Two proposed lower bounds for masses 1, 1 and 4 and charges −1, −1 and 8

In the 3D continuum (ħ = 1), three particles with masses 1, 1 and 4 and charges −1, −1 and 8 have
H = p₁²/2 + p₂²/2 + p₃²/8 + 1/r₁₂ − 8/r₁₃ − 8/r₂₃.
E is the bottom of the spectrum at zero total momentum, with no exchange symmetry imposed.
Test these claims.
(a) Give each attracted particle half of p₃²/8, for reduced masses 8/9 and 8/9, and drop the repulsion: E ≥ −(8/9)·8²/2 − (8/9)·8²/2.
(b) p₃² = (p₁ + p₂)² ≤ 2p₁² + 2p₂² decouples the particles, with masses 2/3 and 2/3. Dropping the repulsion, E ≥ −(2/3)·8²/2 − (2/3)·8²/2.

Final and intermediate bounds are rounded outwards (lower ones down, upper ones up), with their coefficients rounded in the safe direction. Gaps come from the printed bounds.

1. A trial state. Any state's mean energy bounds E from above. Put r₁₂ = x + y, r₁₃ = x + z, r₂₃ = y + z, with volume r₁₂r₁₃r₂₃ dx dy dz. For the weight exp(−αx − βy − γz), let Π = αβγ. In units of 1/Π³, the overlap (the integral of 1) is 2(α + β + γ)(αβ + αγ + βγ) − 4Π, and the integral of 1/r₁₂ is 2α²β² + (α + β + γ)Π. By parts, ψ = e^(−F) has ⟨p²⟩ = ⟨∇²F⟩/2. Between two exponentials with exponents a, b and a′, b′ at a particle, its p² gives (a + b)(a′ + b′) − (ab′ + a′b)(1 − cos θ), with θ the angle there, and the integral of 1 − cos θ₁ is 4α²(β + γ). Take ψ = φ + χ, with φ = exp(−r₁₂ − 10r₁₃ − 7r₂₃) and χ = exp(−r₁₂ − 7r₁₃ − 10r₂₃).
φ² has (α, β, γ) = (22, 16, 34), Π = 11968 and overlap 2·72·1644 − 4·11968 = 188864. 1/r₁₂ gives 2·352² + 861696 = 1109504, 1/r₁₃ gives 2·748² + 861696 = 1980704 and 1/r₂₃ gives 2·544² + 861696 = 1453568.
Then p₁² gives 1109504 + 10·1980704 = 20916544, p₂² gives 1109504 + 7·1453568 = 11284480 and p₃² gives 10·1980704 + 7·1453568 = 29982016. The kinetic energy is (1/2)·20916544 + (1/2)·11284480 + (1/8)·29982016 = 19848264 and the net attraction is −1109504 + 8·1980704 + 8·1453568 = 26364672.
φχ has (α, β, γ) = (19, 19, 34), Π = 12274 and overlap 2·72·1653 − 4·12274 = 188936. 1/r₁₂ gives 2·361² + 883728 = 1144370, 1/r₁₃ gives 2·646² + 883728 = 1718360 and 1/r₂₃ gives 2·646² + 883728 = 1718360. The three 1 − cos θ give 76532, 76532 and 175712.
Then p₁² gives 88·188936 − 17·76532 = 15325324, p₂² gives 88·188936 − 17·76532 = 15325324 and p₃² gives 289·188936 − 149·175712 = 28421416. The kinetic energy is (1/2)·15325324 + (1/2)·15325324 + (1/8)·28421416 = 18878001 and the net attraction is −1144370 + 8·1718360 + 8·1718360 = 26349390.
χ² mirrors φ², so φχ counts with the relative weight (352/361)³ ≈ 0.9270569. The sums are about 364018 for the norm, 37349200 for the kinetic energy and 50792100 for the attraction.
Multiplying the exponents by λ gives ⟨H⟩ ≤ 102.603λ² − 139.531λ. At λ ≈ 0.6800, E ≤ −139.531²/(4·102.603) ≤ −47.437.

2. A bound that holds. Dropping p₃²/8 leaves the masses 1 and 1 around a fixed centre. Without 1/r₁₂ the ground state is exp(−8r₁₃ − 8r₂₃), at −32 − 32 = −64, and the next level is 24 higher. The bare ground state has ⟨r₁₂⟩ = 35/(16·8) = 35/128, so by Cauchy–Schwarz 1/r₁₂ is at least 1/(35/128) times its projector. That lifts this one state and leaves the next level where it is.
E ≥ −64 + min(1/(35/128), 24) = −2112/35 ≥ −60.343.

3. The claims.
(a) comes to −56.889 (rounded down), and is sound. The two atoms don't commute, but a sum of operators is at least the sum of their minima.
(b) comes to −42.667 (rounded down), and is false: the trial state lies at least 4.77 below it. That raises the kinetic energy, where a lower bound has to lower it.

Result: −56.889 ≤ E ≤ −47.437. Relative to the trial state's total binding, 47.437, the gaps are 27.2% (Bazley) and 19.9% (claim (a)).